Free energy of the lattice gas on the stacked Shastry–Sutherland lattice with two types of bond

The infinite stacked Shastry–Sutherland lattice has sites A, B, C and D in each cell (x,y,z). With a bare letter meaning cell 0, the bonds of type 1 are the translates of A–A(0,0,1), A–B, A–B(1,0,0), A–C, A–C(0,−1,0), B–B(0,0,1), B–D, B–D(0,−1,0), C–C(0,0,1), C–D, C–D(1,0,0) and D–D(0,0,1); those of type 2 are the translates of A–D(1,−1,0) and B–C. Each site holds n = 0 or 1 particles. The Boltzmann weight has a factor (3/2)^(nᵢnⱼ) for each bond of type 1 and (1/4)^(nᵢnⱼ) for each bond of type 2. Z sums these weights on a box of N sites with free boundaries. Bound p = lim (ln Z)/N, which is −βf per site.

Bounds are rounded outwards (lower ones down, upper ones up). Gaps and percentages come from the printed numbers.

Give the states 0, 1 independent probabilities (1/3, 2/3) on every site. By Gibbs–Bogoliubov, p is at least any state's entropy plus its mean log weight, here 0.6365 + (4/3) ln(3/2) + (2/9) ln(1/4), so p ≥ 0.8690.

Order the sites by z, then y, then x, then letter, and write the weight as a product of one factor W per site, which depends on that site and on a few earlier ones, its shield. Summing over the last site turns its W into a number R(shield), and so on backwards, so each site multiplies Z by between min R and max R. Moving a positive factor from some sites in one W to their translates in another leaves p unchanged, and can make R more even. Each site is numbered 0, and its shield 1, 2, … is the first k of its list, but always includes those before the semicolon, with which it interacts.
A: D(1,−1,0), C(0,−1,0), A(0,0,−1); D(0,−1,0), A(−1,0,0), C(0,0,−1), B(0,0,−1), B(1,0,−1), D(2,−1,0), C(−1,0,0)
B: A, A(−1,0,0), D(0,−1,0), B(0,0,−1); C(0,0,−1), C(−1,0,0), D(0,0,−1), A(0,1,−1), D(1,0,−1), A(−1,1,−1)
C: B, A, C(0,0,−1); C(−1,0,0), A(0,1,−1), D(1,0,−1), D(0,0,−1), B(0,1,−1), A(−1,1,−1), B(1,1,−1)
D: C, B, C(−1,0,0), D(0,0,−1); A(−1,1,−1), B(0,1,−1), D(−1,0,0), C(−1,1,−1), C(0,1,−1), B(−1,1,−1)

With nothing moved, only the sites that interact with site 0 matter.
A: W = (3/2)^(n₀n₂ + n₀n₃) · (1/4)^(n₀n₁), so R(000) = 2, R(001) = R(010) = 1 + 3/2 = 5/2, R(011) = 1 + 9/4 = 13/4, R(100) = 1 + 1/4 = 5/4, R(101) = R(110) = 1 + 3/8 = 11/8, R(111) = 1 + 9/16 = 25/16.
B: W = (3/2)^(n₀n₁ + n₀n₂ + n₀n₃ + n₀n₄), so R(0000) = 2, R(0001) = R(0010) = R(0100) = R(1000) = 1 + 3/2 = 5/2, R(0111) = R(1011) = R(1101) = R(1110) = 1 + 27/8 = 35/8, R(1111) = 1 + 81/16 = 97/16, and otherwise R = 13/4.
C: W = (3/2)^(n₀n₂ + n₀n₃) · (1/4)^(n₀n₁), so R(000) = 2, R(001) = R(010) = 1 + 3/2 = 5/2, R(011) = 1 + 9/4 = 13/4, R(100) = 1 + 1/4 = 5/4, R(101) = R(110) = 1 + 3/8 = 11/8, R(111) = 1 + 9/16 = 25/16.
D: W = (3/2)^(n₀n₁ + n₀n₂ + n₀n₃ + n₀n₄), so R(0000) = 2, R(0001) = R(0010) = R(0100) = R(1000) = 1 + 3/2 = 5/2, R(0111) = R(1011) = R(1101) = R(1110) = 1 + 27/8 = 35/8, R(1111) = 1 + 81/16 = 97/16, and otherwise R = 13/4.
Hence 5/4 × 2 × 5/4 × 2 ≤ e^(4p) ≤ 13/4 × 97/16 × 13/4 × 97/16, and 0.458 ≤ p ≤ 1.491.

At k = 3, move factors from 3 of A to 0 of A; 2 of A to 0 of C; 1 of A to 0 of D; 1 of B to 0 of A; 2 of B to 0 of A; 2 of C to 0 of A; 1 of C to 0 of B and 3 of C to 0 of C.
A: W = (3/2)^(n₀n₂ + n₀n₃) · (1/4)^(n₀n₁) · (4/3)^(2n₀ − n₃) · (4/5)^(−2n₀ + n₂) · (5/2)^n₁, so R(000) = 1 + 25/9 = 34/9, R(001) = 31/8, R(010) = 62/15, R(011) = 3/5 + 15/4 = 87/20, R(100) = 305/72, R(101) = 245/64, R(110) = 49/12, R(111) = 123/32.
B: W = (3/2)^(n₀n₁ + n₀n₂ + n₀n₃ + n₀n₄) · (4/5)^(n₁ + n₂) · (1/2)^n₀, so R(0000) = 3/2, R(0001) = R(0010) = 7/4, R(0011) = 17/8, R(0100) = R(1000) = 7/5, R(0111) = R(1011) = 43/20, R(1100) = 16/25 + 18/25 = 34/25, R(1101) = R(1110) = 43/25, R(1111) = 16/25 + 81/50 = 113/50, and otherwise R = 17/10.
C: W = (3/2)^(n₀n₂ + n₀n₃) · (1/4)^(n₀n₁) · (5/4)^n₀ · (3/4)^n₂ · 2^n₁ · (6/5)^(n₀ − n₃), so R(000) = 5/2, R(001) = 65/24, R(010) = 39/16, R(011) = 175/64, R(100) = 2 + 3/4 = 11/4, R(101) = 125/48, R(110) = 75/32, R(111) = 5/4 + 135/128 = 295/128.
D: W = (3/2)^(n₀n₁ + n₀n₂ + n₀n₃ + n₀n₄) · (2/5)^n₀, so R(0000) = 1 + 2/5 = 7/5, R(0001) = R(0010) = R(0100) = R(1000) = 1 + 3/5 = 8/5, R(0111) = R(1011) = R(1101) = R(1110) = 1 + 27/20 = 47/20, R(1111) = 1 + 81/40 = 121/40, and otherwise R = 19/10.
Hence 34/9 × 34/25 × 295/128 × 7/5 ≤ e^(4p) ≤ 87/20 × 113/50 × 11/4 × 121/40, and 0.702 ≤ p ≤ 1.102.

Next, arbitrary moved factors are optimized for each side separately, the lower one by a local search. The upper bound is then the Markov entropy decomposition, which replaces the entropy per site by that of a site given its shield. Gaps are relative to Δ = p − 0.8240, the gain over uniformly random states, which is 0.0787 at the midpoint of the best bounds.
k | shield states | p ≥ | p ≤ | gap/Δ | time
3 | 48 | 0.884 | 0.920 | 46% | 0.2 s
4 | 64 | 0.884 | 0.920 | 46% | 0.3 s
5 | 128 | 0.895 | 0.911 | 20% | 0.3 s
6 | 256 | 0.896 | 0.909 | 17% | 0.5 s
7 | 512 | 0.8989 | 0.9068 | 10% | 0.6 s
8 | 1,024 | 0.9002 | 0.9053 | 6.5% | 1 s
9 | 2,048 | 0.9008 | 0.9047 | 5.0% | 3 s
10 | 4,096 | 0.9014 | 0.9040 | 3.3% | 6 s

The Bethe approximation, 0.9049, lies 1.1% of Δ above the best upper bound. At k = 7, the upper bound is 1.491 with nothing moved, 0.9541 with one-site factors, 0.9075 with pairs, 0.9069 with triples and 0.9068 with four-site factors, as with all factors.

The local distribution that attains the k = 10 upper bound has, uncertified, ⟨nᵢnⱼ⟩ = 0.429 on type 1, ⟨nᵢnⱼ⟩ = 0.344 on type 2 and ⟨nᵢ⟩ = 0.639, against 0.444, 0.444 and 0.667 in the product state. With an added weight w^(nᵢ) for each site, the bounds on p are these.
w | product state ≥ | k = 7 ≥ | k = 7 ≤
4/5 | 0.727 | 0.7620 | 0.7710
7/8 | 0.782 | 0.8154 | 0.8240
10/11 | 0.806 | 0.8388 | 0.8473
1 | 0.869 | 0.8989 | 0.9068
11/10 | 0.933 | 0.9615 | 0.9687
8/7 | 0.960 | 0.9873 | 0.9942
5/4 | 1.024 | 1.0492 | 1.0554